An electron in a nanocrystal of tetrahedral symmetry with 8 facets

In nm, the crystal is cut out by x + y − z ≤ 7 and x + y + z ≤ 11, with their images under permutations of x, y and z and changes of two signs. Bound the lowest eigenvalue λ of the continuum −∇² with hard walls, and the confinement energy 38.1λ/m meV for an effective mass of m = 0.13 electron masses.

Bounds are rounded outwards (lower ones down, upper ones up). Gaps, percentages and energies in meV come from the printed bounds.

facet | copies | corners | area | distance from (0, 0, 0) | copies×area/distance
x + y − z = 7 | 4 | (2, −2, −7), (−2, 2, −7), (−2, 7, −2), (2, 7, 2), (7, 2, 2), (7, −2, −2) | 121√3/2 | 7√3/3 | 726/7
x + y + z = 11 | 4 | (7, 2, 2), (2, 7, 2), (2, 2, 7) | 25√3/2 | 11√3/3 | 150/11

The volume is 1694/3 + 550/3 = 748, and a ball of that volume has a lower level (Faber–Krahn), so λ ≥ 0.3112. A trial state that is constant on scaled copies of the surface gives λ ≤ π²Σ(area/distance)/(3×volume) ≈ π²×117.35/(3×748.00), at most 0.5162.

The section at height z or −z has the area S = 98 − 2z² for 0 ≤ z ≤ 2 and 154 − 36z + 2z² for 2 ≤ z ≤ 7. By Faber–Krahn in the plane it costs at least V = (2.4048255…)²π/S, so the lowest level of −f″ + Vf is a lower bound. With each slab's least V, integrate −f″ + Vf = 0.286f downwards from f(7) = 0:

down to z | largest S | V ≥ | −f′/f
6.8 | 1.680 | 10.8 | 5.68
6.4 | 5.520 | 3.29 | 2.27
6 | 10.00 | 1.81 | 1.54
5.6 | 15.12 | 1.20 | 1.19
5.2 | 20.88 | 0.870 | 0.969
4.8 | 27.28 | 0.665 | 0.810
4.4 | 34.32 | 0.529 | 0.686
4 | 42.00 | 0.432 | 0.585
3.6 | 50.32 | 0.361 | 0.499
3.2 | 59.28 | 0.306 | 0.422
2.8 | 68.88 | 0.263 | 0.353
2.4 | 79.12 | 0.229 | 0.290
2 | 90.00 | 0.201 | 0.229
1.6 | 92.88 | 0.195 | 0.176
1.2 | 95.12 | 0.191 | 0.129
0.8 | 96.72 | 0.187 | 0.085
0.4 | 97.68 | 0.185 | 0.042
0 | 98.00 | 0.185 | 0.0018

With no node and f still growing at the middle, λ ≥ 0.286. Among states even under x ↔ y and x ↔ −y, Liu's Crouzeix–Raviart bound (9882 faces) puts the first two levels above 0.355 and 0.623. Given the second, Lehmann–Goerisch turns each Ritz upper bound into a lower one, here with polynomials on 62 tetrahedra:

degree | functions | lower | upper | gap/upper | time
2 | 83 | 0.379 | 0.395 | 4.1% | 10 ms
3 | 278 | 0.38838 | 0.38893 | 0.14% | 30 ms
4 | 658 | 0.388707 | 0.388727 | 0.0051% | 60 ms
6 | 2221 | 0.3887193 | 0.3887206 | 0.00033% | 0.3 s

With 0.3887193 ≤ λ ≤ 0.3887206, the energy is 113.924 to 113.926 meV, of which Faber–Krahn proves 80% and the slices 74%. The lowest level that is odd under x ↔ y lies in [0.73295, 0.73320], by the same method, so it is 100.88 to 100.96 meV higher.